Pairing of 31 active spin-½ atoms in shells of an isotropic three-dimensional trap: quasi-spin bounds

The model keeps six levels at ε = 0, 1, 2, 3, 4, 5 (in model units), with room for 1, 3, 6, 10, 15, 21 time-reversed pairs. Of the 31 spin-½ atoms, one in level 6 stays unpaired (seniority 1), and its fixed energy 5 is left out. With p_j pairs in level j, and S₊ = Σ S_j₊ creating a pair in any state,
H = 2 p₂ + 4 p₃ + 6 p₄ + 8 p₅ + 10 p₆ − G S₊S₋, G = 0.25.
Bound the lowest energy E in this sector.

Bounds are rounded outwards (lower ones down, upper ones up), and the terms that go into them to the safe side. Gaps come from the printed numbers, unless stated otherwise.

Blocking leaves Ω = 1, 3, 6, 10, 15, 20 places for 15 pairs. The levels are quasi-spins 1/2, 3/2, 3, 5, 15/2, 10, with S_j₊S_j₋ = p_j(Ω_j − p_j + 1). The Fermi sea p = (1, 3, 6, 5, 0, 0) gives E ≤ 60 − 0.25·(1·1 + 3·1 + 6·1 + 5·6) = 50. The total quasi-spin is ≤ 55/2, so its Casimir gives S₊S₋ ≤ 15·41 = 615 and E ≥ 60 − 0.25·615 = −93.75. The state φ that attains 615 fills each level to 3/11, and has energy (3/11)·410 − 153.75 ≤ −41.9.

Pair vibrations (RPA). Close the lowest three levels, with ten pairs and energy 30. Let b = S_j₋/√Ω_j above and S_j₊/√Ω_j below. Then b†b is at most the number of excitations and [b, b†] ≤ 1, so Bogoliubov's sum of squares for true bosons, if stable, still bounds H from below. Give the bosons the coupling 0.038, and bound the other 0.212 of G by the Casimir. The modes solve
1/z + 3/(z − 2) + 6/(z − 4) + 10/(6 − z) + 15/(8 − z) + 20/(10 − z) = 1/0.038.
At z = 5.01 the left side is at most 0.20 + 1.00 + 5.95 + 10.11 + 5.02 + 4.01 < 1/0.038, so this chemical potential is stable, and the roots below that are ≤ 0.05, 2.15 and 4.64. Their shifts from the closed levels give the zero-point energy, and the five extra pairs count at the chemical potential, so E ≥ 30 + 5·5.01 − (0.05 − 0) − (2.15 − 2) − (4.64 − 4) − 0.212·615 ≥ −76.2.

Cauchy–Schwarz. With weights w = 0.04, 0.08, 0.12, 0.19, 0.25, 0.32 of sum 1, S₊S₋ ≤ Σ S_j₊S_j₋/w_j, so H ≥ Σ f_j(p_j) with convex f_j:
f₁ = −(0.25/0.04) p(2 − p), increments −6.3
f₂ = 2 p − (0.25/0.08) p(4 − p), increments −7.4, −1.1, 5.1
f₃ = 4 p − (0.25/0.12) p(7 − p), increments −8.5, −4.3, −0.2, 4.0, 8.2, 12.3
f₄ = 6 p − (0.25/0.19) p(11 − p), increments −7.2, −4.5, −1.9, 0.7, …, 16.5
f₅ = 8 p − (0.25/0.25) p(16 − p), increments −7.0, −5.0, −3.0, −1.0, …, 21.0
f₆ = 10 p − (0.25/0.32) p(21 − p), increments −5.6, −4.1, −2.5, −0.9, …, 24.1
The 15 smallest increments end at −1.0 (next: −0.9) and give p = (1, 2, 2, 3, 4, 3), so E ≥ −6.25 − 8.5 − 12.84 − 13.58 − 16 − 12.19 ≥ −69.4.

Two-level pieces. Write H as a sum of five pieces, each with one step of the spectrum and a share of G, so that E is at least the sum of their minima. With q pairs above level k, a piece is tridiagonal in q, for two quasi-spins that Perron–Frobenius makes maximal.
k | piece | quasi-spins | q | lowest ≥
1 | 2 q − 0.005 S₊S₋ | 1/2, 27 | 14 to 15 | 25.11
2 | 2 q − 0.045 S₊S₋ | 2, 51/2 | 11 to 15 | −1.37
3 | 2 q − 0.065 S₊S₋ | 5, 45/2 | 5 to 15 | −17.57
4 | 2 q − 0.0725 S₊S₋ | 10, 35/2 | 0 to 15 | −28.22
5 | 2 q − 0.0625 S₊S₋ | 35/2, 10 | 0 to 15 | −30.25
Piece 1 has diagonal (25.125, 27) and off-diagonal −0.005·(√600). Shifted by −25.11, its pivots are 0.0150, 0.89 > 0.
Piece 2 has diagonal (1.525, 2.13, 2.915, 3.88, 5.025) and off-diagonal −0.045·(√1920, √3042, √3192, √2220). Shifted by 1.37, its pivots are 2.90, 2.16, 1.43, 0.727, 0.21 > 0.
Summing all five, E ≥ −52.30.

Barta. No off-diagonal element of H is positive, so E is at least the least local energy Hψ/ψ of any ψ > 0. With the amplitude Π x_j^p_j on each placement of the 15 pairs, Hψ/ψ = Σ 2ε_j p_j − G[15 + (Σ p_j/x_j)(Σ (Ω_j − p_j) x_j)]. For x = 1, 0.902, 0.757, 0.634, 0.548, 0.483, the five lowest of the 3,746 fillings p and the highest are
(1, 0, 0, 10, 4, 0): 92 − 0.25·(15 + 24.0722·22.936) ≥ −49.78
(1, 3, 1, 10, 0, 0): 70 − 0.25·(15 + 21.42·21.665) ≥ −49.77
(1, 3, 6, 5, 0, 0): 60 − 0.25·(15 + 20.1385·21.05) ≥ −49.73
(1, 3, 2, 9, 0, 0): 68 − 0.25·(15 + 21.164·21.542) ≥ −49.73
(1, 0, 0, 9, 5, 0): 94 − 0.25·(15 + 24.32·23.022) ≥ −49.73
(0, 3, 4, 0, 0, 8): 102 − 0.25·(15 + 25.1732·22.87) ≥ −45.68
So E ≥ −49.78.

The projected BCS state (S₁₊ + 0.85 S₂₊ + 0.72 S₃₊ + 0.61 S₄₊ + 0.53 S₅₊ + 0.46 S₆₊)¹⁵|blocked⟩/15! has a squared norm of about 597185, the t¹⁵ coefficient of (1 + t) (1 + 0.7225 t)³ (1 + 0.5184 t)⁶ (1 + 0.3721 t)¹⁰ (1 + 0.2809 t)¹⁵ (1 + 0.2116 t)²⁰. It has ⟨p⟩ ≈ 0.548, 1.39, 2.29, 3.06, 3.73, 3.98 and, from unrounded values, Σ 2ε_j⟨p_j⟩ ≤ 99.9096 and ⟨S₊S₋⟩ ≥ 590.6347, so E ≤ 99.9096 − 0.25·590.6347 ≤ −47.749. Barta's least and greatest local energies Hψ/ψ for a converged ψ > 0 (3,746 components, 0.1 s) give −47.752 ≤ E ≤ −47.751, with ⟨p⟩ ≈ 0.548, 1.39, 2.29, 3.08, 3.71, 3.98. That upper bound is a gain of 97.751 on the sea, of which this projected state misses 0.0020%.

The column G = 0.25 gives the gap from each lower bound above to −47.751, as a share of that gain. The other two use their own gains, and retuned, unrounded bounds.
method | G = 0.0625 | G = 0.25 | G = 1 | time
Casimir | 441% | 47% | 9.6% | <1 ms
bosons | 175% | 29% | 6.3% | 0.1 s
Cauchy–Schwarz | 101% | 22% | 13% | 0.2 s
two-level pieces | 96% | 4.7% | 0.22% | 0.1 s
Barta | 60% | 2.1% | 0.082% | 0.1 s